Certifying the spin gap of 7-azaindole in the Pariser–Parr–Pople model

The molecule is C₇H₆N₂, with the SMILES c1cnc2[nH]ccc2c1. Its nine heavy atoms, numbered in that order, have one π orbital each, and the 10 bonds are 1–2–…–9, 1–9 and 4–8. The Hamiltonian is H = −t Σ hᵢⱼ + Σ εᵢnᵢ + U Σ nᵢ↑nᵢ↓ + Σ Vᵢⱼ(nᵢ − zᵢ)(nⱼ − zⱼ), where hᵢⱼ = Σσ (c†ᵢσ cⱼσ + h.c.) hops along a bond. Here t = 2.4 eV and U = 8 eV. The site energy εᵢ is −2 eV on nitrogen 3, −8 eV on nitrogen 5, and 0 elsewhere. The core charge zᵢ is 2 on atom 5, and 1 elsewhere. The geometry is idealized as flat, with bonds of 1.4 Å and regular rings. The last sum has each pair of atoms once. At r Å apart, Vᵢⱼ is the screened form U/(2√(1 + 0.6117r²)) rounded to 0.01 eV, which at the shortest distances gives 2.70 eV at 1.40 Å, 1.97 eV at 2.265 Å and 1.87 eV at 2.42 Å.

For 10 π electrons in this finite lattice model, E(S) is the lowest energy with total spin S. Which spin lies lowest, and by how much?

Bounds are rounded outwards (lower ones down, upper ones up). Gaps and percentages come from the rounded numbers.

The Hückel levels are −9.422, −5.187, −3.710, −2.540, −1.565, 1.607, 2.494, 3.320 and 5.004 eV, so 10 free electrons close a shell below a gap of 3.172 eV. Atom by atom, the frontier orbitals are (0.10, 0.35, 0.12, −0.37, −0.08, 0.58, 0.46, −0.28, −0.28) at −1.565 eV and (0.11, 0.47, −0.42, 0.17, 0.06, −0.39, 0.21, 0.26, −0.54) at 1.607 eV. The table has the first four of the five possible spins.

S | multiplets | free electrons | E(S) ≤ (Lanczos vector)
0 | 5,292 | −44.85 | −28.424
1 | 7,560 | −41.68 | −25.916
2 | 2,700 | −36.64 | −22.448
3 | 315 | −29.61 | −17.980

The trial states suggest Δ = E(1) − E(0) ≈ 2.508 eV, but a positive lower bound on Δ needs a lower bound on E(1) above −28.424 eV. We minimize ⟨H⟩ over moments for which ⟨A†B⟩ is a positive semidefinite matrix, and verify the dual solution in interval arithmetic. The sector enters as ⟨A†Z⟩ = 0 for Z = Σnᵢ − 10 and the total Sᶻ − S and S⁺, which annihilate a multiplet's top state. Rung 0 draws A and B from 1, cᵢσ, nᵢ, nᵢ↑nᵢ↓, cᵢ↑cᵢ↓ and the spins Sᵢ, and each later rung adds a family, all together with adjoints, spin-rotated images and i ↔ j.

rung | added | moments | seconds | E(0) ≥ | E(1) ≥ | Δ ≥ | Δ ≤
0 | – | 270 and 495 | 0.3 | −37.101 | −33.703 | −5.279 | 11.185
1 | nᵢ↓cᵢ↑ on the 9 atoms | 378 and 711 | 0.5 | −30.255 | −28.235 | 0.189 | 4.339
2 | c†ᵢσ cⱼσ′ and cᵢσ cⱼσ′ on the 10 bonds | 889 and 2091 | 8.0 | −29.436 | −27.323 | 1.101 | 3.520
3 | Sᶻᵢcⱼ↑ + S⁻ᵢcⱼ↓ on the 10 bonds | 1297 and 2907 | 15 | −28.980 | −26.792 | 1.632 | 3.064
4 | nᵢcⱼ↑ on the 10 bonds | 1974 and 4287 | 42 | −28.830 | −26.582 | 1.842 | 2.914

Rung 1 is the first to prove Δ > 0, and the last bracket is 43% as wide as the expected gap. For the other spins, rung 1 without the condition on S⁺ gives E(S) ≥ −24.429 eV for all S ≥ 2. So the ground state is a singlet, and these bounds put every other spin at least 1.842 eV higher. The differences of each rung's two lower bounds, 2.020, 2.113, 2.188 and 2.248 eV from rung 1 on, are only estimates. At rung 2, a rotation-invariant mixture with only ⟨S²⟩ ≥ 2 has 889 moments and gives E(1) ≥ −29.218 eV, a loss of 1.895 eV. Keeping Sᶻ = 1 but dropping the condition on S⁺ gives −27.329 eV, a loss of 0.006 eV.

Some uncertified moments at rung 4, beside the trial states', are:

moment | S = 0, optimum | S = 0, trial | S = 1, optimum | S = 1, trial
⟨Sᶻ₁⟩ | 0.000 | 0.000 | 0.055 | −0.011
⟨Sᶻ₂⟩ | 0.000 | 0.000 | 0.129 | 0.153
⟨Sᶻ₃⟩ | 0.000 | 0.000 | 0.138 | 0.148
⟨Sᶻ₄⟩ | 0.000 | 0.000 | 0.061 | 0.020
⟨Sᶻ₅⟩ | 0.000 | 0.000 | 0.041 | 0.029
⟨Sᶻ₆⟩ | 0.000 | 0.000 | 0.210 | 0.257
⟨Sᶻ₇⟩ | 0.000 | 0.000 | 0.128 | 0.136
⟨Sᶻ₈⟩ | 0.000 | 0.000 | 0.033 | 0.024
⟨h₁₂⟩ | 1.185 | 1.179 | 1.201 | 1.295
⟨h₁₉⟩ | 1.292 | 1.317 | 1.019 | 1.042
⟨h₂₃⟩ | 1.260 | 1.289 | 0.919 | 0.762
⟨h₃₄⟩ | 1.108 | 1.093 | 1.078 | 1.195
⟨h₄₅⟩ | 0.853 | 0.842 | 0.805 | 0.770
⟨h₄₈⟩ | 1.042 | 1.084 | 0.932 | 0.958
⟨h₅₆⟩ | 0.852 | 0.830 | 0.845 | 0.829
⟨h₆₇⟩ | 1.462 | 1.505 | 0.936 | 0.824
electrons per orbital at −2.540 | 1.902 | 1.920 | 1.657 | 1.759
electrons per orbital at −1.565 | 1.864 | 1.904 | 1.342 | 1.250
electrons per orbital at 1.607 | 0.153 | 0.113 | 0.772 | 0.847
electrons per orbital at 2.494 | 0.110 | 0.094 | 0.238 | 0.181